Squares of differential operators for a quartic dispersion

(a) On the line, with p = −i d/dx, let H = p⁴ + (1/2)px²p + 3x⁴ + (1/2)x². Enclose E₀, the infimum of ⟨H⟩.
(b) As in (a), with H = p⁴ + (1/2)px²p + 3x⁴ + 6x².

Bounds are rounded outwards (lower ones down, upper ones up). Gaps and percentages come from the rounded numbers as printed.

(a) H is real, so take ψ real. Products are reduced by parts: ∫fψψ′ = −½∫f′ψ², ∫fψ′ψ″ = −½∫f′ψ′² and ∫fψψ″ = ∫(½f″ψ² − fψ′²).

The squares
  ‖ψ″ − (1/4)x²ψ + (3/4)ψ‖² = ⟨p⁴ + (1/2)px²p − (3/2)p² + (1/16)x⁴ − (3/8)x² + 1/16⟩
  (47/16)‖x²ψ − (21/47)ψ‖² = ⟨(47/16)x⁴ − (21/8)x² + 441/752⟩
  (3/2)‖ψ′ + (3/2)xψ‖² = ⟨(3/2)p² + (27/8)x² − 9/4⟩
  (1/8)‖xψ‖² = ⟨(1/8)x²⟩
add up to ⟨H − 301/188⟩, so E₀ ≥ 301/188 > 1.601.

Mixing xψ′ into the squares does better:
  ‖ψ″ + (17/10)x²ψ + (39/20)xψ′ + (21/20)ψ‖² = ⟨p⁴ + (161/400)px²p − (81/20)p² + (289/100)x⁴ − (51/8)x² + 491/200⟩
  (11/100)‖x²ψ + (17/22)xψ′ − (7/22)ψ‖² = ⟨(289/4400)px²p + (11/100)x⁴ − (13/40)x² + 21/550⟩
  (7/220)‖xψ′ + (13/14)ψ‖² = ⟨(7/220)px²p − 13/6160⟩
  (81/20)‖ψ′ + (4/3)xψ‖² = ⟨(81/20)p² + (36/5)x² − 27/5⟩
These add up to ⟨H − 1629/560⟩, so E₀ ≥ 1629/560 > 2.908.

The state e^(−3x²/4) has ⟨p⁴⟩ = 27/16, ⟨px²p⟩ = 3/4, ⟨x⁴⟩ = 1/3 and ⟨x²⟩ = 1/3, so E₀ ≤ 27/16 + 3/8 + 1 + 1/6 = 155/48 < 3.230.

The state (1 + x²/2)e^(−x²) has ⟨p⁴⟩ = 105/83, ⟨px²p⟩ = 273/332, ⟨x⁴⟩ = 537/1328 and ⟨x²⟩ = 127/332, so E₀ ≤ 105/83 + 273/664 + 1611/1328 + 127/664 = 4091/1328 < 3.081.

So 2.908 ≤ E₀ ≤ 3.081, a gap of 6.2% of the height above the least value of H's Weyl symbol (2.79). Numerically (uncertified) E₀ ≈ 3.0393. On the same scale the lower bounds 1.601 and 2.908 miss it by 52% and 4.7%, and the upper bounds 3.230 and 3.081 by 6.8% and 1.5%.

(b) The squares
  ‖ψ″ − (1/4)x²ψ + ψ‖² = ⟨p⁴ + (1/2)px²p − 2p² + (1/16)x⁴ − (1/2)x² + 1/2⟩
  (47/16)‖x²ψ − (12/47)ψ‖² = ⟨(47/16)x⁴ − (3/2)x² + 9/47⟩
  2‖ψ′ + 2xψ‖² = ⟨2p² + 8x² − 4⟩
add up to ⟨H − 311/94⟩, so E₀ ≥ 311/94 > 3.308.

The state e^(−3x²/4) has ⟨p⁴⟩ = 27/16, ⟨px²p⟩ = 3/4, ⟨x⁴⟩ = 1/3 and ⟨x²⟩ = 1/3, so E₀ ≤ 27/16 + 3/8 + 1 + 2 = 81/16 < 5.063.

The state (1 − x²/5)e^(−x²/2) has ⟨p⁴⟩ = 537/332, ⟨px²p⟩ = 273/332, ⟨x⁴⟩ = 105/332 and ⟨x²⟩ = 55/166, so E₀ ≤ 537/332 + 273/664 + 315/332 + 165/83 = 3297/664 < 4.966.

So 3.308 ≤ E₀ ≤ 4.966, a gap of 35% of the height above the least value of H's Weyl symbol (4.68). Numerically (uncertified) E₀ ≈ 4.9252. On the same scale the lower bound misses it by 35%, and the upper bounds 5.063 and 4.966 by 2.9% and 0.87%.